Temple–Kato bounds from the top down for a quartic single well

(a) A particle on the line has H = −d²/dx² + V with V = x⁴/5 + x³/20 + x²/4 (ħ²/2m = 1). E₀ < E₁ < … are its levels. Starting from a crude lower bound on E₂, enclose E₁ and then E₀.
(b) As in (a), with V = x⁴/5 + x³/20 + x².

Bounds are rounded outwards (lower ones down, upper ones up), and energy variances are rounded up. Gaps and percentages come from the rounded numbers as printed.

(a) The harmonic potential V₀ = x² + x/10 has levels eₙ = (2n + 1) − 1/400. Since
  V − V₀ + 4/5 = x⁴/5 + x³/20 − 3x²/4 − x/10 + 4/5 = (1/5)(x² + x/8 − 2)² + 3x²/64 ≥ 0
min–max gives E₂ ≥ 1999/400 − 4/5 = 1679/400 > 25/6.

Write η for a state's mean energy and σ² for its variance. For χ = xφ with φ = e^(−7x²/12), (H − 3)χ = (x⁵/5 + x⁴/20 − 10x³/9 + x/2)φ. Averaging over the normalized φ², x is Gaussian with mean 0 and variance 3/7, so ⟨x²⟩ = 3/7, ⟨x⁴⟩ = 27/49, ⟨x⁵⟩ = 0, ⟨x⁶⟩ = 405/343, ⟨x⁷⟩ = 0, ⟨x⁸⟩ = 1215/343, ⟨x⁹⟩ = 0 and ⟨x¹⁰⟩ = 32805/2401. Then
  ‖χ‖² = ⟨x²⟩ = 3/7
  (χ, (H − 3)χ) = ⟨x⁶/5 + x⁵/20 − 10x⁴/9 + x²/2⟩ = 81/343 − 30/49 + 3/14 = −111/686
  ‖(H − 3)χ‖² = ⟨x¹⁰/25 + x⁹/50 − 1591x⁸/3600 − x⁷/9 + 581x⁶/405 + x⁵/20 − 10x⁴/9 + x²/4⟩ = 6561/12005 − 42957/27440 + 83/49 − 30/49 + 3/28 = 32617/192080
so η₁ = 3 + (−111/686)/(3/7) = 257/98 and σ₁² = (32617/192080)/(3/7) − (37/98)² < 0.254. As (H − E₁)(H − 25/6) ≥ 0, E₁ ≥ 257/98 − 0.254/(25/6 − 257/98) > 2.457.

Now E₁ ≥ 12/5 serves in Temple's inequality for the lowest level. For ψ = φ = e^(−x²/2), (H − 1)ψ = (x⁴/5 + x³/20 − 3x²/4)φ. Averaging over the normalized φ², x is Gaussian with mean 0 and variance 1/2, so ⟨x²⟩ = 1/2, ⟨x³⟩ = 0, ⟨x⁴⟩ = 3/4, ⟨x⁵⟩ = 0, ⟨x⁶⟩ = 15/8, ⟨x⁷⟩ = 0 and ⟨x⁸⟩ = 105/16. Then
  (ψ, (H − 1)ψ) = ⟨x⁴/5 + x³/20 − 3x²/4⟩ = 3/20 − 3/8 = −9/40
  ‖(H − 1)ψ‖² = ⟨x⁸/25 + x⁷/50 − 119x⁶/400 − 3x⁵/40 + 9x⁴/16⟩ = 21/80 − 357/640 + 27/64 = 81/640
so η = 1 − 9/40 = 31/40 and σ² = 81/640 − (9/40)² = 243/3200. Thus E₀ ≥ 31/40 − (243/3200)/(12/5 − 31/40) = 3787/5200 > 0.728.

Since E₀ ≤ 31/40, also (H − 31/40)(H − E₁) ≥ 0, and χ gives Kato's E₁ ≤ 257/98 + 0.254/(257/98 − 31/40) < 2.760.

So 0.728 ≤ E₀ ≤ 0.775, a gap of 6.2% of the zero-point energy. Numerically (uncertified) E₀ ≈ 0.7633. On the same scale the lower bound misses it by 4.6%, and the upper by 1.5%. The interval 2.457 ≤ E₁ ≤ 2.760, around the numerical 2.5850, is 17% of the numerical spacing.

(b) The harmonic potential V₀ = 16x²/9 has levels eₙ = (4/3)(2n + 1). Since
  V − V₀ + 14/15 = x⁴/5 + x³/20 − 7x²/9 + 14/15 = (1/5)(x² + x/8 − 2)² + (3/160)(x + 8/3)² + x²/2880 ≥ 0
min–max gives E₂ ≥ 20/3 − 14/15 = 86/15 > 17/3.

For χ = xφ with φ = e^(−2x²/3), (H − 4)χ = (x⁵/5 + x⁴/20 − 7x³/9)φ. Averaging over the normalized φ², x is Gaussian with mean 0 and variance 3/8, so ⟨x²⟩ = 3/8, ⟨x⁴⟩ = 27/64, ⟨x⁵⟩ = 0, ⟨x⁶⟩ = 405/512, ⟨x⁷⟩ = 0, ⟨x⁸⟩ = 8505/4096, ⟨x⁹⟩ = 0 and ⟨x¹⁰⟩ = 229635/32768. Then
  ‖χ‖² = ⟨x²⟩ = 3/8
  (χ, (H − 4)χ) = ⟨x⁶/5 + x⁵/20 − 7x⁴/9⟩ = 81/512 − 21/64 = −87/512
  ‖(H − 4)χ‖² = ⟨x¹⁰/25 + x⁹/50 − 1111x⁸/3600 − 7x⁷/90 + 49x⁶/81⟩ = 45927/163840 − 209979/327680 + 245/512 = 7735/65536
so η₁ = 4 + (−87/512)/(3/8) = 227/64 and σ₁² = (7735/65536)/(3/8) − (29/64)² < 0.11. As (H − E₁)(H − 17/3) ≥ 0, E₁ ≥ 227/64 − 0.11/(17/3 − 227/64) > 3.4949.

Now E₁ ≥ 17/5 serves in Temple's inequality for the lowest level. For ψ = φ = e^(−5x²/8), (H − 1)ψ = (x⁴/5 + x³/20 − 9x²/16 + 1/4)φ. Averaging over the normalized φ², x is Gaussian with mean 0 and variance 2/5, so ⟨x²⟩ = 2/5, ⟨x³⟩ = 0, ⟨x⁴⟩ = 12/25, ⟨x⁵⟩ = 0, ⟨x⁶⟩ = 24/25, ⟨x⁷⟩ = 0 and ⟨x⁸⟩ = 336/125. Then
  (ψ, (H − 1)ψ) = ⟨x⁴/5 + x³/20 − 9x²/16 + 1/4⟩ = 12/125 − 9/40 + 1/4 = 121/1000
  ‖(H − 1)ψ‖² = ⟨x⁸/25 + x⁷/50 − 89x⁶/400 − 9x⁵/160 + 533x⁴/1280 + x³/40 − 9x²/32 + 1/16⟩ = 336/3125 − 267/1250 + 1599/8000 − 9/80 + 1/16 = 8759/200000
so η = 1 + 121/1000 and σ² = 8759/200000 − (121/1000)² < 0.0292. Thus E₀ ≥ 1121/1000 − 0.0292/(17/5 − 1121/1000) > 1.1081.

Since E₀ ≤ 1121/1000, also (H − 1121/1000)(H − E₁) ≥ 0, and χ gives Kato's E₁ ≤ 227/64 + 0.11/(227/64 − 1121/1000) < 3.5923.

So 1.1081 ≤ E₀ ≤ 1.1210, a gap of 1.2% of the zero-point energy. Numerically (uncertified) E₀ ≈ 1.11760. On the same scale the lower bound misses it by 0.85%, and the upper by 0.30%. The interval 3.4949 ≤ E₁ ≤ 3.5923, around the numerical 3.53607, is 4.0% of the numerical spacing.